Closed-form bounds for a C₁₄H₁₄ hydrocarbon with one hexagon in the Hubbard model

The molecule is C₁₄H₁₄, with the SMILES C=CC(=C)C=C1C(C=C)=CC=CC1=C. Its 14 carbons, numbered in that order, have one π orbital each, and the 14 bonds are 1–2–3–4, 5–6–7–8–9, 10–11–12–13–14, 3–5, 6–13 and 7–10. The Hamiltonian is H = −t Σ hᵢⱼ + U Σ nᵢ↑nᵢ↓, where hᵢⱼ = Σσ (c†ᵢσ cⱼσ + h.c.) hops along a bond. Here t = 1 and U = 6, so energies are in units of t.

We bracket E₀, the lowest energy of this finite lattice model with 14 π electrons, from the bond graph and its spectrum. Working figures are rounded, while bounds come from interval arithmetic.

Bounds are rounded outwards (lower ones down, upper ones up), and working figures to the nearest. Gaps and percentages come from the printed bounds, and a percentage after “at least” is rounded down.

The graph is bipartite, with the seven atoms 1, 3, 6, 8, 10, 12 and 14 on one sublattice and seven on the other, so by Lieb's theorem the ground state has spin 0. Its adjacency matrix A has no zero eigenvalues, and the eigenvalues are ±x, where y = x² solves y⁷ − 14y⁶ + 73y⁵ − 180y⁴ + 219y³ − 124y² + 27y − 1 = 0. So x = 2.33037, 1.85387, 1.53379, 1.24307, 0.88071, 0.64278 and 0.21446. Dropping the repulsion gives E₀ ≥ −2Σx ≥ −17.399.

At half filling the repulsion equals 3Σ(nᵢ − 1)². Give each atom all of its repulsion and half of each hop. Its d neighbours act as one orbital with hopping √d/2, so that star's lowest energy is 1.5 − √(2.25 + d). With four of degree 1, six of degree 2 and four of degree 3, E₀ ≥ −4×0.3028 − 6×0.5616 − 4×0.7913 = −7.7460.

Langer and Mattis's bound splits H − 21 by spin, into two copies of Tσ + 1.5Σsᵢ(nᵢσ − ½), where Tσ is one spin's hopping and sᵢ = 2nᵢ,−σ − 1 = ±1 is conserved. With s the diagonal matrix of those signs, each is at least −½tr√(A² + 2.25 − 1.5(As + sA)). Changing sign on one sublattice reverses only the last term, so by concavity it can be dropped:
E₀ ≥ 21 − tr√(A² + 2.25) ≈ 21 − 2(2.7714 + 2.3847 + 2.1453 + 1.9481 + 1.7394 + 1.6319 + 1.5153) = −7.2722, and the certified bound is E₀ ≥ −7.273.

For upper bounds, let the two spins fill the negative levels of −A with opposite staggered potentials ±Δ. At Δ = 2.7, with ω = √(x² + Δ²), each eigenvalue ±x contributes −x²/ω to the hopping energy and Δ/ω to the total staggered moment.

x | eigenvalues | ω | x²/ω | Δ/ω
2.33037 | 2 | 3.567 | 1.522 | 0.757
1.85387 | 2 | 3.275 | 1.049 | 0.824
1.53379 | 2 | 3.105 | 0.758 | 0.870
1.24307 | 2 | 2.972 | 0.520 | 0.908
0.88071 | 2 | 2.840 | 0.273 | 0.951
0.64278 | 2 | 2.775 | 0.149 | 0.973
0.21446 | 2 | 2.709 | 0.017 | 0.997

The hopping energy is −8.576, and the moment per atom is m = 0.8971. Each atom's double occupancy is (1 − mᵢ²)/4, and uneven moments only lower the total, so this spin-density wave's repulsion is at most 21(1 − m²) ≈ 4.099, and E₀ ≤ −4.476. A self-consistent unrestricted determinant reaches −4.505, with |n↑ − n↓| = 0.95 (4, 14), 0.94 (1, 9), 0.90 (5), 0.89 (2, 8, 10, 11, 12), 0.85 (6) and 0.84 (3, 7, 13) on the atoms in brackets.

A product of singlets puts the six-electron ground state on the hexagon {6, 7, 10, 11, 12, 13} (at most −2.6485) and the two-electron one on 1–2, 3–5 and 8–9 (3 − √13 = −0.6056 each), and leaves one electron on each of atoms 4 and 14. The other five bonds average to zero, so E₀ ≤ −4.465.

With the unrestricted determinant, −7.273 ≤ E₀ ≤ −4.505, a gap of 61% of that state's binding energy from separate atoms. A matrix-product state of bond dimension 200 reaches −5.849, so at least 48% of that gap is on the upper side. The ground state is also a trial state at any other U′, with energy E₀ + (U′ − 6)D, where D = Σ⟨nᵢ↑nᵢ↓⟩. Langer and Mattis's bound is −10.564 at U′ = 3 and −4.003 at U′ = 13, so (−4.003 + 5.849)/7 ≤ D ≤ (−5.849 + 10.564)/3. The mean double occupancy D/14 therefore lies between 0.018 and 0.113.